A one-dimensional cluster A₃B₂ with contact forces

The real line holds three bosons A of mass 3 and two bosons B of mass 2. H = Σpᵢ²/2mᵢ + Σgᵢⱼδ(xᵢ − xⱼ) over ten pairs (ħ = 1), where g(AA) = −1, g(AB) = −1 and g(BB) = 1. Is A₃B₂ stable, and where is the bottom E of its spectrum?

Decimal bounds, including those on the margin of stability, are rounded outwards (lower ones down, upper ones up). Percentages come from the printed bounds.

A pair of reduced mass μ has the cusp exp(−κ|x|), with κ = −μg: κ(AA) = 1 × 3/2 = 3/2, κ(AB) = 1 × 6/5 = 6/5 and κ(BB) = −1 × 1 = −1. So A₂ is bound at −½ × 3/2 × 1 = −3/4 and AB is bound at −½ × 6/5 × 1 = −3/5.

Hall–Post: the internal kinetic energy is the sum of the pairs' relative ones with weights (mᵢ + mⱼ)/13, and each weight divides that pair's energy. Dropping the BB repulsion leaves E ≥ −3 × (3/4)/(6/13) − 6 × (3/5)/(5/13) = −2847/200 = −14.2350.

Barta: E is at least the least Hψ/ψ of any positive ψ. The product ψ of the ten cusps cancels every δ, and decays in each gap at the rate a = Σκ of the pairs spanning it. With vᵢ = −∂ᵢ ln ψ/mᵢ, the six orderings up to reflection have
ordering | a | v | Hψ/ψ = −Σ½mv² | probability, rounded to sum to 1
AAABB | 27/5, 39/5, 36/5, 13/5 | −9/5, −4/5, 1/5, 23/10, 13/10 | −243/50 − 24/25 − 3/50 − 529/100 − 169/100 = −643/50 | 0.1432
AABAB | 27/5, 39/5, 28/5, 13/5 | −9/5, −4/5, 11/10, 1, 13/10 | −243/50 − 24/25 − 121/100 − 3/2 − 169/100 = −511/50 | 0.1840
AABBA | 27/5, 39/5, 28/5, 27/5 | −9/5, −4/5, 11/10, 1/10, 9/5 | −243/50 − 24/25 − 121/100 − 1/100 − 243/50 = −119/10 | 0.0886
ABAAB | 27/5, 28/5, 28/5, 13/5 | −9/5, −1/10, 0, 1, 13/10 | −243/50 − 1/100 − 3/2 − 169/100 = −403/50 | 0.2563
ABABA | 27/5, 28/5, 28/5, 27/5 | −9/5, −1/10, 0, 1/10, 9/5 | −243/50 − 1/100 − 1/100 − 243/50 = −487/50 | 0.0617
BAAAB | 13/5, 28/5, 28/5, 13/5 | −13/10, −1, 0, 1, 13/10 | −169/100 − 3/2 − 3/2 − 169/100 = −319/50 | 0.2662
The least value, in AAABB, proves E ≥ −643/50 = −12.8600. The probabilities go as 1/Πa, halved for ABABA and BAAAB with no separate mirror image, and averaging with their unrounded values gives E ≤ −93881/10270 ≤ −9.1412.

The v need not be a gradient. Squaring ∂ᵢ + mᵢvᵢ proves E ≥ −max Σ½mv² whenever the separation speeds of two neighbours, before and after their exchange, add up to at least −2g: 2 for AA, 2 for AB and −2 for BB. The optimum rounds to this, with v reversed and negated in mirror images.
ordering | v | Σ½mv²
AAABB | −1.64, −0.64, 0.36, 1.94, 0.94 | 9.4904
AABAB | −1.73, −0.73, 0.63, 1.05, 1.46 | 9.47095
AABBA | −1.64, −0.64, 1.01, 0.01, 1.6 | 9.509
ABAAB | −1.79, −0.59, 0.05, 1.05, 1.65 | 9.53425
ABABA | −1.75, −0.35, 0, 0.35, 1.75 | 9.4325
BAAAB | −1.8, −1, 0, 1, 1.8 | 9.48
In ABAAB, for instance, AB has 1.2 + 0.8 = 2 with BAAAB, BA has 0.64 + 1.36 = 2 with AABAB, AA has 2 × 1 = 2 and AB has 0.6 + 1.4 = 2 with ABABA. Hence E ≥ −9.53425.

For an upper bound, let the rate in a gap depend freely on the two groups that it separates: a = 5.2 for A–A₂B₂, 3 for B–A₃B, 7.5 for A₂–AB₂, 6 for AB–A₂B and 6.8 for B₂–A₃.
ordering | probability, rounded to sum to 1 | v | Σ½mv² | contacts Σga
AAABB | 0.1712 | −26/15, −23/30, 7/30, 1.9, 1.5 | 11.33 | −5.2 − 7.5 − 6.8 + 3 = −16.5
AABAB | 0.1941 | −26/15, −23/30, 0.75, 1, 1.5 | 9.701 | −5.2 − 7.5 − 6 − 3 = −21.7
AABBA | 0.1119 | −26/15, −23/30, 0.75, 0.4, 26/15 | 10.62 | −5.2 − 7.5 + 6 − 5.2 = −11.9
ABAAB | 0.2426 | −26/15, −0.4, 0, 1, 1.5 | 8.417 | −5.2 − 6 − 6 − 3 = −20.2
ABABA | 0.0700 | −26/15, −0.4, 0, 0.4, 26/15 | 9.333 | −5.2 − 6 − 6 − 5.2 = −22.4
BAAAB | 0.2102 | −1.5, −1, 0, 1, 1.5 | 7.500 | −3 − 6 − 6 − 3 = −18
The unrounded entries give E ≤ −9.3372, and sums of 3, 8 and 24 such functions, with identical particles told apart and then symmetrized, give −9.3755, −9.3963 and −9.4017 (5.0 s).

Against E ≤ −9.4017, relative gaps are 51% for Hall–Post, 37% for Barta and 0.97% for the unrounded v, whose bound is −9.4928 (20 ms). Dropping the BB repulsion lowers that to −10.776. Uncertified, the optimum's multipliers (and the trial state) give probability 0.226 (0.239) to ABAAB, 0.201 (0.203) to AABAB and 0.212 (0.190) to AAABB, the trial state's three likeliest orderings, while ⟨δ⟩ is 2.60 (2.60) for AA, 2.03 (2.02) for AB and 0.99 (1.12) for BB.

The same bound on the fragments gives thresholds of at least −6.7421 for B + A₃B, at least −3.8087 for A + A₂B₂, at least −3.1975 for AB + A₂B, −3 for B₂ + A₃ and at least −1.7520 for A₂ + AB₂. So A₃B₂ is stable, by at least 2.6596, or about 28% of |E|.